Ground state of 7 logarithmic charges on the interval (0, 1) beside 2 fixed charges

7 classical unit charges move on the interval (0, 1), with the pair energy −ln|x − x′|. Each also has the energy U(x) = −(1/2) ln|x| − 2 ln|x − 1|, from a charge 1/2 fixed at 0 and a charge 2 fixed at 1. Find the lowest energy E₀, and how close small clusters come to it from below.

Bounds are rounded outwards (lower ones down, upper ones up). Gaps come from the printed bounds.

With the order fixed, every term is convex, so the energy lies above its tangent plane and a stationary point is that sector's minimum. Following Stieltjes, let y = Π(x − x_i). The force on x_i from the other mobile charges is y″/(2y′), and must equal U′ = −(1/2)/x − 2/(x − 1). So (x² − x)y″ + (5x − 1)y′ vanishes at all 7 zeros of y, and is a multiple of y. The leading power fixes the factor as 77.

The operator acts as x ↦ 5x − 1, x² ↦ 12x² − 4x, x³ ↦ 21x³ − 9x², x⁴ ↦ 32x⁴ − 16x³, x⁵ ↦ 45x⁵ − 25x⁴, x⁶ ↦ 60x⁶ − 36x⁵, x⁷ ↦ 77x⁷ − 49x⁶. Matching powers from the top, each coefficient is the one before times −49/17, −9/8, −5/9, −2/7, −9/65, −1/18, −1/77, so y is proportional to the shifted Jacobi polynomial 19448x⁷ − 56056x⁶ + 63063x⁵ − 35035x⁴ + 10010x³ − 1386x² + 77x − 1, with zeros at 0.018, 0.094, 0.22, 0.381, 0.559, 0.732, 0.879.

The energy needs only symmetric functions. The discriminant Π(x_i − x_j)² is 2⁻¹⁹·3¹¹·5⁶·7⁷·11⁻⁶·13⁻⁸·17⁻¹², while |y(0)| = 2⁻³·11⁻¹·13⁻¹·17⁻¹ and |y(1)| = 3·5·11⁻¹·13⁻¹·17⁻¹. So
E₀ = 11 ln 2 − 7.5 ln 3 − 5 ln 5 − 3.5 ln 7 + 5.5 ln 11 + 6.5 ln 13 + 8.5 ln 17,
which lies between 38.470059 and 38.470060.

Cluster bounds, for comparison. Averaging over all subsets of m charges, E is 42/(m(m − 1)) times the mean energy of a subset in the weaker field tU, with t = (m − 1)/6. The same equation gives a subset's minimum. The last column is the gap per pair, relative to the unit coupling.
m | t | polynomial | best positions | minimum | factor | lower bound | gap
2 | 1/6 | 187x² − 154x + 7 | 0.048, 0.775 | 1.10673 | 21 | 23.241 | 73%
3 | 1/3 | 187x³ − 231x² + 66x − 2 | 0.034, 0.379, 0.822 | 4.36590 | 7 | 30.561 | 38%
4 | 1/2 | 2431x⁴ − 4004x³ + 2002x² − 308x + 7 | 0.027, 0.228, 0.546, 0.846 | 9.70317 | 7/2 | 33.961 | 21%
5 | 2/3 | 2635x⁵ − 5425x⁴ + 3850x³ − 1100x² + 110x − 2 | 0.023, 0.157, 0.381, 0.637, 0.861 | 17.15224 | 21/10 | 36.019 | 12%
6 | 5/6 | … | 0.02, 0.118, 0.282, 0.486, 0.693, 0.871 | 26.73595 | 7/5 | 37.430 | 5.0%